Replacing the long-range repulsion in a C₁₁H₁₁ radical with one hexagon by a short-range lower bound

The molecule is C₁₁H₁₁, with the SMILES [CH2]C(=C)C1=CC(=C)C=CC1=C. Its 11 carbons, numbered in that order, have one π orbital each, and the 11 bonds are 1–2–3, 4–5–6–7, 8–9–10–11, 2–4, 4–10 and 6–8. The Hamiltonian is H = −t Σ hᵢⱼ + U Σ nᵢ↑nᵢ↓ + Σ Vᵢⱼ(nᵢ − 1)(nⱼ − 1), where hᵢⱼ = Σσ (c†ᵢσ cⱼσ + h.c.) hops along a bond. Here t = 2.4 eV and U = 11.13 eV. The geometry is idealized as flat, with bonds of 1.4 Å, regular rings, radial bonds from the rings and 120° angles in the chains; 1–2–4–5 is trans. The last sum has each pair of atoms once. At r Å apart, Vᵢⱼ is the Mataga–Nishimoto form U/(1 + Ur/14.4) rounded to 0.01 eV, which at the shortest distances gives 5.35 eV at 1.40 Å, 3.87 eV at 2.425 Å and 3.52 eV at 2.80 Å.

E₀ is the lowest energy of this finite Pariser–Parr–Pople model with 11 π electrons. How much of the repulsion can a short-range model keep, while staying below it as an operator?

Bounds are rounded outwards (lower ones down, upper ones up), and the uniform repulsion W is rounded down. Errors come from the printed numbers.

Up to one-body terms the repulsion is ½Σᵢⱼ Vᵢⱼnᵢnⱼ, with Vᵢᵢ = U. Some of its rows are:
atom 1: 11.13, 5.35, 3.87, 3.87, 2.88, 2.34, 1.95, 2.27, 2.62, 3.52, 3.87
atom 2: 5.35, 11.13, 5.35, 5.35, 3.87, 2.88, 2.34, 2.62, 2.88, 3.87, 3.52
atom 3: 3.87, 5.35, 11.13, 3.87, 3.52, 2.62, 2.27, 2.27, 2.34, 2.88, 2.62
atom 4: 3.87, 5.35, 3.87, 11.13, 5.35, 3.87, 2.88, 3.52, 3.87, 5.35, 3.87
atom 5: 2.88, 3.87, 3.52, 5.35, 11.13, 5.35, 3.87, 3.87, 3.52, 3.87, 2.88
atom 6: 2.34, 2.88, 2.62, 3.87, 5.35, 11.13, 5.35, 5.35, 3.87, 3.52, 2.62

Put xᵢ = nᵢ − 1, so that Σxᵢ = 0; all eigenvalues below are on such neutral vectors. If V − W is positive semidefinite on them, dropping ½x·(V − W)x can only lower the energy. This is Onsager's argument, and it leaves the repulsion W and a one-body potential. The simpler model's ground state, tried in the full H, also gives an upper bound. A uniform on-site W can be as large as V's least eigenvalue, 4.483 eV, whose charge pattern is (0.09, −0.33, 0.12, 0.52, −0.35, 0.34, −0.08, −0.26, 0.28, −0.44, 0.12). With W = 4.48 eV, the dropped term's mean in H's numerical ground state is spread over V's eigenvectors as follows.

eigenvalue v | ⟨x²⟩ along it | ½(v − 4.48)⟨x²⟩
4.483 | 0.5655 | 0.001
4.879 | 0.4843 | 0.097
5.064 | 0.4565 | 0.133
5.547 | 0.4404 | 0.235
6.149 | 0.3629 | 0.303
6.861 | 0.2069 | 0.246
7.850 | 0.1548 | 0.261
8.337 | 0.1802 | 0.348
11.478 | 0.0989 | 0.346
14.557 | 0.0606 | 0.305

A small semidefinite program then chooses, for each of three ranges, a W that is positive semidefinite on neutral vectors and makes that mean nearly least, and V − W ⪰ 0 is checked exactly after rounding. The longest-ranged W is not shown. The table has each entry where some W isn't 0.

atom or pair | V | W on-site | W up to one bond
1 | 11.13 | 6.06 | 6.26
2 | 11.13 | 4.08 | 6.37
3 | 11.13 | 6.01 | 6.84
4 | 11.13 | 4.13 | 6.08
5 | 11.13 | 5.31 | 6.24
6 | 11.13 | 3.23 | 5.84
7 | 11.13 | 7.48 | 6.74
8 | 11.13 | 5.27 | 6.48
9 | 11.13 | 4.84 | 6.48
10 | 11.13 | 3.91 | 5.50
11 | 11.13 | 6.33 | 6.07
1–2 | 5.35 | 0 | 0.97
2–3 | 5.35 | 0 | 1.08
2–4 | 5.35 | 0 | 0.84
4–5 | 5.35 | 0 | 0.84
4–10 | 5.35 | 0 | 0.72
5–6 | 5.35 | 0 | 0.80
6–7 | 5.35 | 0 | 0.83
6–8 | 5.35 | 0 | 0.70
8–9 | 5.35 | 0 | 1.17
9–10 | 5.35 | 0 | 0.65
10–11 | 5.35 | 0 | 0.46

Each interacting model's energy is certified by Barta's inequality in Lieb's cone of spin-reflection-positive states, in about 0.8 s. The best determinant found gives −17.253 eV, which is 1.850 eV above the last row's upper bound. Errors are measured from that bound, as shares of this correlation energy.

W | largest eigenvalue of V − W | dropped term's mean in H's state | Σ⟨nᵢ↑nᵢ↓⟩ in the simpler model | E₀ ≥ | E₀ ≤ | lower bound's error
none (Hartree) | 14.56 | 9.019 | 2.62 | −31.519 | −15.111 | 671%
uniform on-site | 10.08 | 2.275 | 1.78 | −21.695 | −18.714 | 140%
on-site | 9.49 | 1.649 | 1.67 | −20.957 | −18.863 | 100%
up to one bond | 6.85 | 0.796 | 1.60 | −19.959 | −19.034 | 46%
up to two bonds | 4.09 | 0.389 | 1.55 | −19.509 | −19.085 | 22%
all of V | 0.00 | 0.000 | 1.51 | −19.104 | −19.103 | –

Cutting V off in the fluctuations x, while keeping the one-body potential, isn't safe. Taking U alone or U and the bonds' Vᵢⱼ as W leaves least eigenvalues of −6.65 and −8.32 eV in V − W, and gives energies of about −13.127 and −19.260 eV, the first of which is above E₀.